Two qubits with YY coupling, and one mode with transverse coupling

With Pauli matrices X, Y, Z and an untruncated oscillator a, in units of a's quantum,
H = 0.25(Z₁ + Z₂) + Y₁Y₂ + a†a + 0.5(X₁ − X₂)(a + a†).
Bound the ground energy E from below, by sums of squares and by constraints on the ground state's moments.

Bounds are rounded outwards (lower ones down, upper ones up). Gaps and percentages come from the printed numbers, unless stated otherwise.

H is real and commutes with Z₁Z₂(−1)^(a†a) and the relabelling (2 → 1, 1 → 2, a → −a). A Ritz state with up to 10 quanta gives E ≤ −1.46305716, which is S ≈ 0.345 below the uncoupled level at −1.118. Dropping the square A†A with A = 0.5(X₁ − X₂) + a leaves −0.5 + 0.25(Z₁ + Z₂) + 0.5X₁X₂ + Y₁Y₂, so E ≥ −2.0000, a gap of 1.6 S.

Any other squares A†A may be dropped too, if what remains acts on the qubits alone. Letting A combine a, a† and qubit operators of the same symmetry gives −1.5511, closing 84% of that gap. Further terms in A, the best pair first, with the runners-up in brackets:
Z₁Z₂a and Z₁Z₂a†: −1.4825, 96% closed (in their place, the pair with Y₁Y₂a would reach about −1.4880 and that with X₁X₂a −1.5479).

Rounded, such a certificate is H = R + Σ Qᵢⱼvᵢ†vⱼ, with Q positive semidefinite and given by its lower triangle:
v = (X₁ − X₂, i(Y₁ − Y₂), X₁Z₂ − Z₁X₂, i(Y₁Z₂ − Z₁Y₂), a, a†, Z₁Z₂a, Z₁Z₂a†),
Q = [0.173; −0.033, 0.021; 0.023, −0.017, 0.021; −0.136, 0.023, −0.033, 0.173; 0.192, −0.019, −0.019, −0.058, 0.457; 0.058, −0.019, 0.019, −0.058, 0, 0.043; −0.058, −0.019, −0.019, 0.192, 0.043, 0, 0.457; −0.058, 0.019, −0.019, 0.058, 0, −0.043, 0, 0.043].
Expanding reproduces H's terms with oscillators, here up to adjoints and relabelling:
X₁a: 0.192 + 0.058 + 0.192 + 0.058 = 0.5
a†a: 0.457 + 0.043 + 0.457 + 0.043 = 1
iY₁a: 0.019 − 0.019 + 0.019 − 0.019 = 0
X₁Z₂a: −0.019 + 0.019 − 0.019 + 0.019 = 0
iY₁Z₂a: 0.058 − 0.058 + 0.058 − 0.058 = 0
Z₁Z₂a†a: 2·0.043 − 2·0.043 = 0
What remains is R = −0.862 + 0.026(Z₁ + Z₂) + 0.624X₁X₂ + 0.54Y₁Y₂ − 0.526Z₁Z₂, whose lowest eigenvalue gives E ≥ −1.5. This short version closes 93% of the first gap.

Allowing every A that is linear in the oscillator is the same as minimizing ⟨H⟩ over moments of degree 2 with all ⟨A†A⟩ ≥ 0, and gives −1.4825. An eigenstate also has ⟨[H, O]⟩ = 0, which that optimum violates. Of the most violated cases, these four gain most, with shares from unrounded bounds:
[H, X₁a] = −0.5 + 0.5X₁X₂ − X₁a + 0.5iY₁a − 2iZ₁Y₂a has the mean 0.073. Imposed alone, it closes 19% of what is left.
[H, X₁Z₂a] = −0.5Z₂ + 0.5iX₁Y₂ − X₁Z₂a + 0.5iY₁Z₂a + i(X₁Y₂a² + X₁Y₂a†a) has the mean −0.020. Imposed alone, it closes 1.9% of what is left.
[H, iY₁Z₂a] = −0.5(Y₁Y₂ + Z₁Z₂) − 2X₂a + 0.5X₁Z₂a − iY₁Z₂a − Y₁Y₂a² − Y₁Y₂a†a − Z₁Z₂a² − Z₁Z₂a†a has the mean 0.073. Imposed alone, it closes 1.5% of what is left.
[H, X₁X₂a²] = X₁a − X₂a − 2X₁X₂a² + 0.5i(X₁Y₂a² + Y₁X₂a²) has the mean −0.035. Imposed alone, it closes under 1% of what is left.
A ground state has ⟨O†[H, O]⟩ ≥ 0 as well, since O cannot lower its energy. One case limits the fourth moment:
O = a²: ⟨X₁a†²a − X₂a†²a + 2a†²a²⟩ ≤ 0.

In the table O runs over the products whose commutator fits the degree, and ⟨Oᵢ†[H, Oⱼ]⟩ is a positive matrix.
constraints | moments | lower bound | gap/S | time
degree 2: squares | 19 | −1.4825 | 0.056 | 10 ms
and [H, O] | 19 | −1.46384 | 0.0023 | 20 ms
and O†[H, O] | 19 | −1.46348 | 0.0012 | 50 ms
degree 4: squares alone | 44 | −1.4825 | 0.056 | 40 ms
and O†[H, O] for O = a² | 44 | −1.46357 | 0.0015 | 30 ms
and [H, O] | 44 | −1.463075 | 5.2e-5 | 40 ms
and O†[H, O] | 44 | −1.46305815* | 2.9e-6 | 0.1 s
*Proved, but the solver was too inaccurate to tell whether these constraints give more.
Squares of degree 4 alone gain nothing, as their quartic terms cannot cancel. The solver's residuals are bounded with the ground state's ‖aᵏψ‖ ≤ 1, which follows from taking those powers for O. Maximizing ⟨H⟩ under the last row's constraints gives E ≤ −1.4630563 with no trial state.

With ⟨H⟩ held below the Ritz bound, the sixth row encloses these moments of the equal mixture of ground states:
moment | first row's optimum (uncertified) | proved
⟨Z₁⟩ | −0.098 | [−0.1090, −0.1086]
⟨Y₁Y₂⟩ | −0.646 | [−0.6627, −0.6624]
⟨X₁a⟩ | −0.648 | [−0.5914, −0.5911]
⟨a²⟩ | 0.648 | [0.5911, 0.5914]
⟨a†a⟩ | 0.510 | [0.4362, 0.4366]